Do 5fδ and 5gφ cross in NC¹²⁺?

An electron in ℝ³ has H = −½Δ − 7/r_A − 6/r_B in atomic units, with A and B fixed R apart. In ξ = (r_A+r_B)/R and η = (r_B−r_A)/R, the level 5fδ has axial angular momentum m = 2, one node in ξ and one node in η, and 5gφ has m = 3, no node in ξ and one node in η (the names are those of the united atom). Are their energies E(R) ever equal?

Bounds are rounded outwards (lower ones down, upper ones up). The column "apart by at least" and the percentage come from the printed bounds.

5fδ starts from charge 13's 5f as −169/50. 4dδ and 5fδ never cross, so at large R they end at −49/32 (n = 4 on A) and −9/8 (n = 4 on B), 5fδ with parabolic numbers n₁ = 1, n₂ = 0. There it is about −9/8 − 7/R + 7/R².
5gφ starts from charge 13's 5g as −169/50 + 0.05736R². 4fφ and 5gφ never cross, so at large R they end at −49/32 (n = 4 on A) and −9/8 (n = 4 on B), 5gφ with parabolic numbers n₁ = 0, n₂ = 0. There it is about −9/8 − 7/R.
These series put 5fδ lower at small R and 5gφ lower at large R.

With E = −2p²/R², 2r_Ar_B(H−E) is the sum of X = −∂(ξ²−1)∂ + m²/(ξ²−1) + p²(ξ²−1) − 13Rξ on ξ > 1 and Y = −∂(1−η²)∂ + m²/(1−η²) + p²(1−η²) − Rη on |η| < 1. 5fδ pairs X's second eigenvalue α with Y's second β, and 5gφ the lowest with the second. As α + β grows with p and vanishes at the level, a level is above a trial energy exactly when its α + β > 0 there. On Laguerre and Legendre series, X and Y are diagonal plus a sum of squares. Dropping the squares beyond a cut gives exact floors under α and β, and zeroing the coefficients beyond it gives ceilings.
At R = 0.8 and p = 1.0345, 5fδ has α ≤ −12.725 and β ≤ 12.712, so α + β ≤ −0.013; 5gφ has α ≥ −20.753 and β ≥ 20.775, so α + β ≥ 0.022. So 5fδ < −2(1.0345/0.8)² < 5gφ.
At R = 1.2 and p = 1.537, 5fδ has α ≥ −13.52 and β ≥ 13.56, so α + β ≥ 0.04; 5gφ has α ≤ −21.77 and β ≤ 21.71, so α + β ≤ −0.06. So 5gφ < −2(1.537/1.2)² < 5fδ.
Hence they cross between 0.8 and 1.2. At 1.2, cuts at N Laguerre and L Legendre terms give:
N | L | 5gφ | 5fδ | apart by at least | time
3 | 3 | [−3.55, −3.28] | [−3.54, −3.23] | overlap | 20 ms
3 | 5 | [−3.291, −3.289] | [−3.290, −3.240] | overlap | 10 ms
4 | 5 | [−3.2902, −3.2900] | [−3.2737, −3.2735] | 0.0163 | 10 ms

Bisecting [0.8, 1.2], with cuts that enclose each level to 1/30 of their difference before rounding:
R | 5fδ | 5gφ | lower | N, L (each the larger of the two levels')
1 | [−3.3150, −3.3149] | [−3.3183, −3.3181] | 5gφ | 4, 5
0.9 | [−3.3322, −3.3321] | [−3.3304, −3.3303] | 5fδ | 4, 5
0.95 | [−3.32386, −3.32385] | [−3.32443, −3.32442] | 5gφ | 4, 6
0.92 | [−3.32891, −3.32890] | [−3.32802, −3.32799] | 5fδ | 4, 6
0.94 | [−3.325566, −3.325564] | [−3.325629, −3.325628] | 5gφ | 5, 6
0.93 | [−3.32726, −3.32724] | [−3.32683, −3.32681] | 5fδ | 4, 6
0.935 | [−3.32642, −3.32640] | [−3.32623, −3.32622] | 5fδ | 4, 6
0.938 | [−3.325904, −3.325903] | [−3.325869, −3.325868] | 5fδ | 5, 6
A crossing lies in [0.938, 0.94], a range of 0.21%. The product RE falls as R grows, by the virial theorem, so the energy there is between 0.94×(−3.3256)/0.938 ≥ −3.333 and 0.938×(−3.3259)/0.94 ≤ −3.318, using long cuts for 5fδ's floor at 0.94 and its ceiling at 0.938.

There, uncertified, 5fδ has kinetic energy 3.167, ⟨ξ⟩ = 3.32 and ⟨η⟩ = −0.003 in its eigenfunctions of X and Y, and 5gφ has 3.213, 3.94 and 0.003, so the slopes differ by 0.046/0.938 ≈ 0.049.

Since RE falls, on a stretch [x, y] the difference 5fδ − 5gφ is at least (y × 5fδ's floor at y − x × 5gφ's ceiling at x)/y:
on [2.41, 2.5], (2.41×3.04 − 2.5×2.92)/2.5 ≥ 0.0105;
on [2.329, 2.41], (2.329×3.06 − 2.41×2.94)/2.41 ≥ 0.0171;
on [2.255, 2.329], (2.255×3.07 − 2.329×2.97)/2.329 ≥ 0.00245;
on [2.188, 2.255], (2.188×3.094 − 2.255×2.983)/2.255 ≥ 0.0190;
on [2.126, 2.188], (2.126×3.108 − 2.188×3.003)/2.188 ≥ 0.0169;
on [2.069, 2.126], (2.069×3.121 − 2.126×3.021)/2.126 ≥ 0.0163;
on [2.017, 2.069], (2.017×3.132 − 2.069×3.037)/2.069 ≥ 0.0162;
on [1.2, 1.2031], (1.2×3.29 − 1.2031×3.273)/1.2031 ≥ 0.00852.
With 50 more such stretches, not shown, that excludes a crossing from 1.2 to 2.5.